Lehmann's bounds on two ¹Σ⁺ levels of two electrons on charges 5/4 and 3/4 at R = 2 bohr

Two electrons move in the continuum around fixed point charges: X(1) and X(2) are a distance R apart, where R = 2. In atomic units Ĥ = h₁ + h₂ + 1/r₁₂, with h = −∇²/2 − (5/4)/r_X(1) − (3/4)/r_X(2). Energies omit the Coulomb energy among the centres, (15/16)/2 = 0.46875. The point group is C∞v, of whose rotations about the z axis only multiples of 45° are used to sort the states. In the sector ¹Σ⁺ (totally symmetric), the levels are E₀ ≤ E₁ ≤ …, with each multiplet counted once. Enclose the lowest few together.

Energy bounds are rounded outwards (lower ones and ρ down, upper ones up), and certified gaps are rounded up. The height above E₀ and its percentage come from the printed bounds.

The states of h below −0.099 are counted by the eigenvalues above 1 of its Birman–Schwinger kernel. Expanding that in 1300 Sturmians, with a bound on the rest, shows that eigenvalue number 31 is at most 0.93, so there are only 30: 10×σ + 6×π + 3×δ + φ. Gaussian orbitals |i⟩ approximate those, and 3×σ + 2×π more allow for correlation. Bounds on their residuals prove h ≥ Σ eᵢ|i⟩⟨i| − 0.099(1 − P), where P projects on all 37. These are the main ones used below, with their radius about the centre of charge, their mean inverse distance from each kind of centre (which shows where they sit) and their e:

orbital | √⟨r²⟩ | ⟨1/r_X(1)⟩ | ⟨1/r_X(2)⟩ | e
1σ | 1.43 | 1.20 | 0.61 | −1.1826
2σ | 2.32 | 0.58 | 0.81 | −0.6352
3σ | 4.30 | 0.36 | 0.27 | −0.3729
4σ | 6.0 | 0.24 | 0.27 | −0.2501
5σ | 5.2 | 0.25 | 0.25 | −0.2350
6σ | 8.8 | 0.18 | 0.15 | −0.1816
7σ | 11 | 0.13 | 0.14 | −0.1355

Without repulsion a configuration has its bare energy, the sum of its e. A state with an electron outside P is only known to lie above −1.1826 − 0.099 = −1.2816, a ceiling on every bound from these orbitals. Bazley's projection restores part of the repulsion: by Cauchy–Schwarz, 1/r₁₂ is at least the operator that is (Q r₁₂ Q)⁻¹ on a set Q of configurations and 0 elsewhere, so that replacement lowers every level.

Alone in Q, a configuration is lifted by 1/⟨r₁₂⟩, which is less than its true ⟨1/r₁₂⟩, while the others stay at their bare energies. The lowest few are:

sector | configuration | bare | ⟨r₁₂⟩ | bare + 1/⟨r₁₂⟩ | ⟨1/r₁₂⟩
¹Σ⁺ | (1σ)² | −1.1826 − 1.1826 = −2.3652 | 1.753 | −1.79 | 0.769
¹Σ⁺ | 1σ 2σ | −1.1826 − 0.6352 = −1.8178 | 2.305 | −1.38 | 0.605
¹Σ⁺ | 1σ 3σ | −1.1826 − 0.3729 = −1.5555 | 4.068 | −1.31 | 0.342
¹Σ⁺ | 1σ 4σ | −1.1826 − 0.2501 = −1.4327 | 5.879 | −1.26 | 0.232
¹Σ⁺ | 1σ 5σ | −1.1826 − 0.2350 = −1.4176 | 5.056 | −1.22 | 0.248
¹Σ⁺ | 1σ 6σ | −1.1826 − 0.1816 = −1.3642 | 8.222 | −1.24 | 0.170
¹Σ⁺ | 1σ 7σ | −1.1826 − 0.1355 = −1.3181 | 10.85 | −1.23 | 0.127

That projection supplies a ρ ≤ Eₙ. Take the lowest n Ritz functions ψ of K correlated Gaussians, with upper bounds λ and residuals r = (Ĥ − λ)ψ. If their matrix of (Ĥ − x)(Ĥ − ρ) has k negative eigenvalues, then at least k levels lie between x and ρ, so Eₙ₋ₖ > x. That is Lehmann's bound. Even with half its kinetic energy, h is certified to stay above −1.99. So with T the electrons' kinetic energy and any s > 0, Ĥ + c ≥ (T + s)/2 for c = 3.98 + s/2. Dividing the product by Ĥ + c gives a weighted bound, in which (ρ + c)μ takes the place of ‖r‖² when x is near λ, for a certified μ ≥ 2⟨r|(T + s)⁻¹|r⟩. For comparison, "one by one" estimates the gap from applying that to single functions from the top down, each taking as its ρ the better of the result for the level above and Bazley's bound on it.

¹Σ⁺ has 13·14/2 (σ⊗σ) + 8·9/2 (π⊗π) + 3·4/2 (δ⊗δ) + 1·2/2 (φ⊗φ) = 134 configurations. With Q made from the lowest orbitals:

orbitals | size of Q | E₀ ≥ | E₁ ≥ | E₂ ≥
1 | 1 | −1.8178 | −1.7950 | −1.5555
2 | 3 | −1.7897 | −1.5555 | −1.4327
4 | 4 | −1.7868 | −1.5555 | −1.4327
5 | 7 | −1.7795 | −1.4327 | −1.4176
7 | 16 | −1.7783 | −1.3698 | −1.3642
13 | 22 | −1.7772 | −1.3687 | −1.3642
17 | 52 | −1.7750 | −1.3680 | −1.3032
30 | 83 | −1.7738 | −1.3676 | −1.3030
33 | 101 | −1.7703 | −1.3627 | −1.3021
37 | 134 | −1.7464 | −1.3545 | −1.2993

Take n = 2, ρ = −1.3, s = 1 and c = 4.48. In brackets is each Ritz value's gap to its weighted lower bound, with both rounded outwards:

K | λ₀ | λ₁ | seconds
8 | −1.697 (2.245) | −1.309 (0.770) | 0.2
16 | −1.716 (0.774) | −1.331 (0.479) | 0.4
32 | −1.721 (0.023) | −1.340 (0.264) | 0.8
64 | −1.7222 (0.0031) | −1.341 (0.039) | 2.1
128 | −1.72235 (0.00029) | −1.3421 (0.0042) | 6.6
256 | −1.722371 (0.000029) | −1.34214 (0.00055) | 21

At K = 256, the certified gaps compare with the estimates from the matrix's diagonal alone:

level | ‖r‖²/(ρ − λ) | unweighted gap | μ(ρ + c)/(ρ − λ) | weighted gap | one by one
E₀ | 0.0210/0.422371 ≈ 0.050 | 0.076 | 3.78×10⁻⁶·3.18/0.422371 ≈ 2.8×10⁻⁵ | 0.000029 | 3.1×10⁻⁵
E₁ | 0.0189/0.04214 ≈ 0.45 | 0.43 | 7.20×10⁻⁶·3.18/0.04214 ≈ 0.00054 | 0.00055 | 0.00054

level | leading configurations (uncertified) | best enclosure | height above E₀
E₀ | (1σ)² 86%, 1σ 3σ 5% | [−1.722400, −1.722371] | —
E₁ | 1σ 2σ 55%, 1σ 4σ 37% | [−1.34269, −1.34214] | [0.379681, 0.380260] (±0.076%)